A ground-state bootstrap for a spin-½ chain of period two with XIX, ZX, X and Z terms

Each cell n ∈ ℤ has two spins ½, with Pauli matrices (Xₙ, Yₙ, Zₙ) and (X′ₙ, Y′ₙ, Z′ₙ), and

H = Σₙ [X′ₙX′ₙ₊₁ − 0.75 Z′ₙXₙ₊₁ + 0.75 X′ₙ − 1.5 Z′ₙ].

Without a trial state, bound ⟨X′ₙ⟩ and the energy per cell, e, in every translation-invariant ground state.

Bounds are rounded outwards (lower ones down, upper ones up). Widths and percentages come from the printed bounds.

A ground state is stationary and no local operator A can lower its energy, so ⟨[H, A]⟩ = 0 and ⟨A†[H, A]⟩ ≥ 0. For example,

[H, Xₙ] = 0,
[H, Zₙ] = 2i(0.75Z′ₙ₋₁Yₙ),
[H, X′ₙ] = 2i(−1.5Y′ₙ − 0.75Y′ₙXₙ₊₁),
[H, Z′ₙ] = 2i(−0.75Y′ₙ − X′ₙ₋₁Y′ₙ − Y′ₙX′ₙ₊₁).

A semidefinite program over locally translation-invariant density matrices on five spins (ordered 1, 1′, 2, …) gives only ⟨X′ₙ⟩ ≥ −1. Each line adds one equation, or the real part of one inequality, rescaled and with its strings translated to the origin. It was picked for its gain and brevity, from up to 12 violated ones tried at that step. Its value at the previous optimum and the program's new bound follow.
- A = 2X′₁Z₂ + 2iY′₁Z₂ − Z′₁Z₂: ⟨29X′₁ + 42Z′₁ − 6X′₁X₂ + 3Z′₁X₂ − 40X′₁X′₂ − 8X′₁Z′₂ − 8Z′₁X′₂⟩ ≥ 36 (was −69.00), and now ⟨X′ₙ⟩ ≥ −0.468.
- A = Y′₁: ⟨6X′₁ + 3Z′₁ + 3X′₁X₂ + 4X′₁Z′₂ + 4Z′₁X′₂⟩ = 0 (was −6.89), and now ⟨X′ₙ⟩ ≥ −0.270.
- A = Y₁ + iZ₁: ⟨Z′₁ − Z′₁X₂⟩ ≤ 0 (was 0.91), and now ⟨X′ₙ⟩ ≥ −0.243.
- A = X′₁Z₂ + Y′₁Y₂ + 2iY′₁Z₂: ⟨12X₁ − 15X′₁ + 36Z′₁ + 12X′₁X₂ − 24Z′₁X₂ − 40X′₁X′₂ + 16X′₁X₂X′₂ + 16X′₁X′₂X₃⟩ ≥ 24 (was 13.19), and now ⟨X′ₙ⟩ ≥ −0.233.

Starting afresh from ⟨X′ₙ⟩ ≤ 1:
- A = Y′₁ − 2iZ′₁: ⟨47X′₁ − 6Z′₁ − 3Z′₁X₂ + 40X′₁X′₂⟩ ≤ −12 (was 87.00), and now ⟨X′ₙ⟩ ≤ 0.267.
- A = X₁ + X₁X′₁ + iX₁Y′₁: ⟨6X₁ + 9X′₁ − 9Z′₁ + 3X′₁X₂ − 6Z′₁X₂ + 8X′₁X′₂ + 4X′₁Z′₂ + 4Z′₁X′₂⟩ ≤ −12 (was 0.15), and now ⟨X′ₙ⟩ ≤ 0.213.
- A = X′₁Y₂ + 2iX′₁Z₂ − 2Y′₁Z₂: ⟨12X₁ − 6X′₁ + 27Z′₁ − 12Z′₁X₂ − 16X′₁X′₂⟩ ≥ 24 (was −17.26), and now ⟨X′ₙ⟩ ≤ 0.081.
- A = Y₁ + iZ₁: ⟨Z′₁ − Z′₁X₂⟩ ≤ 0 (was 0.65), and now ⟨X′ₙ⟩ ≤ 0.029.

Starting afresh from e ≤ 2.700:
- A = Y′₁ − 2iX′₁X₂ + 2Y′₁X₂: ⟨48X₁ + 15X′₁ − 66Z′₁ + 12X′₁X₂ − 51Z′₁X₂ + 40X′₁X′₂ + 16X′₁X₂X′₂ + 16X′₁X′₂X₃⟩ ≤ −60 (was 192.14), and now e ≤ 0.032.
- A = 2Z′₁ − 2iX₁Y′₁ − X₁Z′₁: ⟨24X₁ − 59X′₁ + 24Z′₁ + 12X₁X′₁ + 32X′₁X₂ + 12Z′₁X₂ − 72X′₁X′₂ + 32X₁X′₂ + 16X′₁X₂X′₂ + 16X₁X′₁X′₂⟩ ≥ 12 (was −123.26), and now e ≤ −0.499.
- A = 2X′₁Z₂ + Y′₁Y₂ + iY′₁Z₂: ⟨12X₁ − 3X′₁ + 18Z′₁ + 3X′₁X₂ − 6Z′₁X₂ − 8X′₁X′₂ + 4X′₁X₂X′₂ + 4X′₁X′₂X₃⟩ ≥ 12 (was −6.99), and now e ≤ −0.809.

The state may be averaged over complex conjugation and over the Pauli strings that commute with H, which settles many equations. With the remaining ones that fit the window (for single strings A within it), and the inequalities of all A on k adjacent spins, the bounds are as follows. Widths are those of e, relative to the estimate |e| ≈ 2.41941 from the trial state below.

spins | k | equations | ⟨X′ₙ⟩ | e | width / |e| | time
4 | 1 | 2 | −0.243 to −0.007 | −2.511 to −1.517 | 41% | 0.1 s
5 | 2 | 4 | −0.177 to −0.107 | −2.511 to −2.315 | 8.1% | 0.2 s
6 | 3 | 28 | −0.163 to −0.137 | −2.4391 to −2.366 | 3.0% | 2 s
7 | 4 | 80 | −0.162 to −0.137 | −2.4352 to −2.367 | 2.8% | 19 s

A matrix-product state of bond dimension 16 has ⟨X′ₙ⟩ = −0.1519 and proves e ≤ −2.41941. On seven spins:

conditions | ⟨X′ₙ⟩
equations only | −0.750 to 0.962
equations, k = 1 | −0.205 to −0.089
equations, k = 2 | −0.167 to −0.129
equations, k = 3 | −0.162 to −0.137
equations, k = 4 | −0.162 to −0.137
e ≤ −2.41941 only | −0.234 to −0.057
equations, k = 4, e ≤ −2.41941 | −0.154 to −0.141 (unconverged)

The interval from commutators, of width 0.025, is 7.1 times narrower than the one from the trial energy, of width 0.177. On seven spins positivity alone gives e ≥ −2.4391, and commutators raise that to −2.4352, closing about 20% of its gap to −2.41941. Without a trial state, the best bounds are −0.162 ≤ ⟨X′ₙ⟩ ≤ −0.137 and −2.4352 ≤ e ≤ −2.367. They come from the first table's row for seven spins. The programs' certificates are not printed.